A lower bound on the ⁶S° energy of Ni²³⁺, starting from three moments of the distance between electrons

In Ni²³⁺, N = 5 electrons move around a fixed nucleus of charge Z = 28. In atomic units their nonrelativistic Hamiltonian is H = Σ h_i + Σ 1/r_ij, with h = −½∇² − Z/r and the second sum over the 10 pairs. We bound E, the lowest energy with total spin S = 5/2, orbital angular momentum L = 0 and odd parity, in the continuum and not just in a basis set. H conserves those and the z components of S and L, so we fix them all. States and levels of H always mean those of this sector. Working is shown rounded, but the final bounds have been verified in interval arithmetic from the exact integrals. Bounds on E are rounded outwards, and the windows between them come from the printed numbers. Some other working uses unrounded values, so its last digits may not match, and a number printed as zero may only be small.

Shells and pairs
The levels of h are −Z²/2n², which is −392 for the K shell (1s) and −98 for the L shell (2s and 2p). Call everything orthogonal to them external, or X. There h ≥ −Z²/18 = −43.56. All the spins are parallel, so the K shell holds at most one electron. The lowest occupation of the shells is KL⁴, with a one-electron energy of −Z² = −784. Its only ⁶S° term comes from the configuration 1s 2s 2p³.

The mean of any function of r₁₂ in a pair state is a combination of the direct and exchange radial integrals F^k and G^k of its k-th Legendre component. For Z = 1 these are:
integral | r₁₂ | 1/r₁₂ | 1/r₁₂²
F⁰(1s,2s) | 1007/162 | 17/81 | 0.09007
G⁰(1s,2s) | −896/19683 | 16/729 | 512/10935
F⁰(1s,2p) | 2549/486 | 59/243 | 0.08833
G¹(1s,2p) | −896/2187 | 112/2187 | 256/3645
F⁰(2s,2p) | 2001/256 | 83/512 | 17/420
G¹(2s,2p) | −837/256 | 45/512 | 3/56
F⁰(2p,2p) | 1815/256 | 93/512 | 11/210
F²(2p,2p) | −165/256 | 45/512 | 2/21

They scale as 1/Z, Z and Z². Here are the pair states at Z = 28, with the mean number of pairs that the ⁶S° term has in each.
pair | number | integrals | ⟨r₁₂⟩ | ⟨1/r₁₂⟩ | ⟨1/r₁₂²⟩
1s2s ³S | 1 | F⁰ − G⁰ | 0.2236 | 5.262 | 33.90
1s2p ³P° | 3 | F⁰ − (1/3)G¹ | 0.1922 | 6.320 | 50.90
2s2p ³P° | 3 | F⁰ − (1/3)G¹ | 0.3181 | 3.719 | 17.73
2p² ³P | 3 | F⁰ − (1/5)F² | 0.2578 | 4.594 | 26.13

The upper bound
Summed over the pairs, the repulsion is 5.262 + 3·6.320 + 3·3.719 + 3·4.594 = 49.16, so the hydrogenic state has the energy −734.84. With Z − q in place of Z in its orbitals, it has −(Z² − q²) + 1.756(Z − q). That is least at q = 0.878, and gives E ≤ −735.61. Hydrogenic orbitals with the separate charges 27.9 for 1s, 27.1 for 2s and 26.3 for 2p, made orthogonal in order of n, give E ≤ −736.10.

A first lower bound
Bazley's inequality says that 1/r₁₂ ≥ Π(Π r₁₂ Π)⁻¹Π for any projector Π on pair states. For each pair we may choose Π according to where the other electrons are, since that commutes with everything that acts on the pair. Take Π to project on the KL or LL pair states, whichever makes the number of K electrons 1, and Π = 0 if neither does. The resulting Hamiltonian conserves the occupation of the shells. With one K electron, each pair within the K and L shells keeps a repulsion of 1/⟨r₁₂⟩. All other pairs keep nothing.

In KL⁴ the repulsion kept is 4.472 + 3·5.203 + 3·3.144 + 3·3.879 = 41.15, which gives an energy of −742.85. In KL³X, the K and L electrons must have spin 2. Of such terms, 1s 2s 2p² ⁵P keeps the least repulsion, 4.472 + 2·5.203 + 2·3.144 + 3.879 = 25.04. In the same way, each other occupation that occurs in the sector has a floor under its energy.
occupation | one-electron energy ≥ | lowest term | repulsion kept | floor
KL³X | −729.56 | 1s 2s 2p² ⁵P | 25.04 | −704.51
KL²X² | −675.11 | 1s 2s 2p ⁴P° | 12.82 | −662.29
L⁴X | −435.56 | – | 0 | −435.56
L³X² | −381.11 | – | 0 | −381.11
Of the remaining occupations that symmetry doesn't rule out, KLX³ has the lowest floor, −616.19.
Every floor is higher, so E ≥ −742.86.

Spending the spare energy
The other occupations have energy to spare, and we can trade it for more repulsion in the lowest one. Write V = 1/r₁₂, W = Π(Π r₁₂ Π)⁻¹Π and Q = 1 − Π. Bazley's inequality loses Δ = ΠVΠ − W. For any operator Y, expanding (1 − r₁₂Y)†V(1 − r₁₂Y) ≥ 0 gives V ≥ Y + Y† − Y†r₁₂Y. With Y = (1 − τ)W + τVΠ, that is V ≥ ΠVΠ − (1 − τ)²Δ + τ(QVΠ + ΠVQ). The last term takes the pair out of Π, and we remove it by completing a square with any κ > 0:
V ≥ ΠVΠ − (1 − τ)²Δ − τ²σ²/κ − κQ, where σ² = ΠV²Π − (ΠVΠ)².
The best τ is Δκ/(Δκ + σ²), which recovers τΔ. In return, a pair that is outside Π now attracts with strength κ. We use this only where the other electrons' shells are those of KL⁴ less a pair in Π, with its own κ and τ for KL and LL pairs, and keep Bazley's inequality elsewhere.

For example, 1s2p ³P° has Δ = 6.320 − 1/0.1922 = 1.12 and σ² = 50.90 − 6.320² = 10.9. For small κ a class of pairs recovers about κΔ²/σ². Q can be divided as well. Let a pair with both electrons external pay κ′ in place of κ. If σ′² is the share of σ² that comes from such states, then σ²/κ becomes (σ² − σ′²)/κ + σ′²/κ′. Finding σ′² takes further exact integrals, beyond the three moments. Summed over the pairs:
pairs | Δ | σ² | σ′² | Δ²/σ²
KL | 4.14 | 39.1 | 11.1 | 0.44
LL | 3.87 | 26.8 | 12.2 | 0.56

Each other occupation pays for every pair whose removal leaves the same shells as removing a pair from KL⁴. Its spare energy, the height of its floor above −742.85, has to cover both that payment and the gain in the bound.
occupation | spare energy | payment
KL³X | 38.34 | κ_KL + 3κ_LL
KL²X² | 80.56 | κ′_LL
L⁴X | 307.3 | 4κ_KL
L³X² | 361.7 | κ′_KL

The occupation with the least to spare for each payment is KL³X. A unit of its spare energy buys at first 0.44 from KL pairs or 0.56/3 = 0.19 from LL pairs, if κ′ = κ. We optimize the prices in several forms, to two digits, and note which occupation has the least left over.
form | κ_KL | κ_LL | κ′_KL | κ′_LL | least left over | gain
all equal | 8.5 | 8.5 | 8.5 | 8.5 | KL³X | 4.10
only KL pairs | 35 | 0 | 35 | 0 | KL³X | 3.26
only LL pairs | 0 | 11 | 0 | 11 | KL³X | 2.37
κ′ = κ in each class | 17 | 5.6 | 17 | 5.6 | KL³X | 4.39
all free | 16 | 5.7 | 350 | 75 | KL³X | 5.17

The proof
KL pairs: σ²/κ is 28.0/16 + 11.1/350 = 1.78, so take τ = 0.70 ≈ 4.14/(4.14 + 1.78). The loss is 0.30²·4.14 + 0.70²·1.78 = 1.25.
LL pairs: σ²/κ is 14.6/5.7 + 12.2/75 = 2.72, so take τ = 0.59 ≈ 3.87/(3.87 + 2.72). The loss is 0.41²·3.87 + 0.59²·2.72 = 1.60.
So KL⁴ keeps a repulsion of 49.16 − 2.84 = 46.32, for an energy of −737.68. After paying, the lowest other floors are −704.51 − 16 − 3·5.7 = −737.61 for KL³X, −662.29 − 75 = −737.29 for KL²X² and −381.11 − 350 = −731.11 for L³X².

Result
−737.69 ≤ E ≤ −736.10. The window of 1.59 is 3.2% of the hydrogenic state's repulsion, where Bazley's inequality alone left 6.76.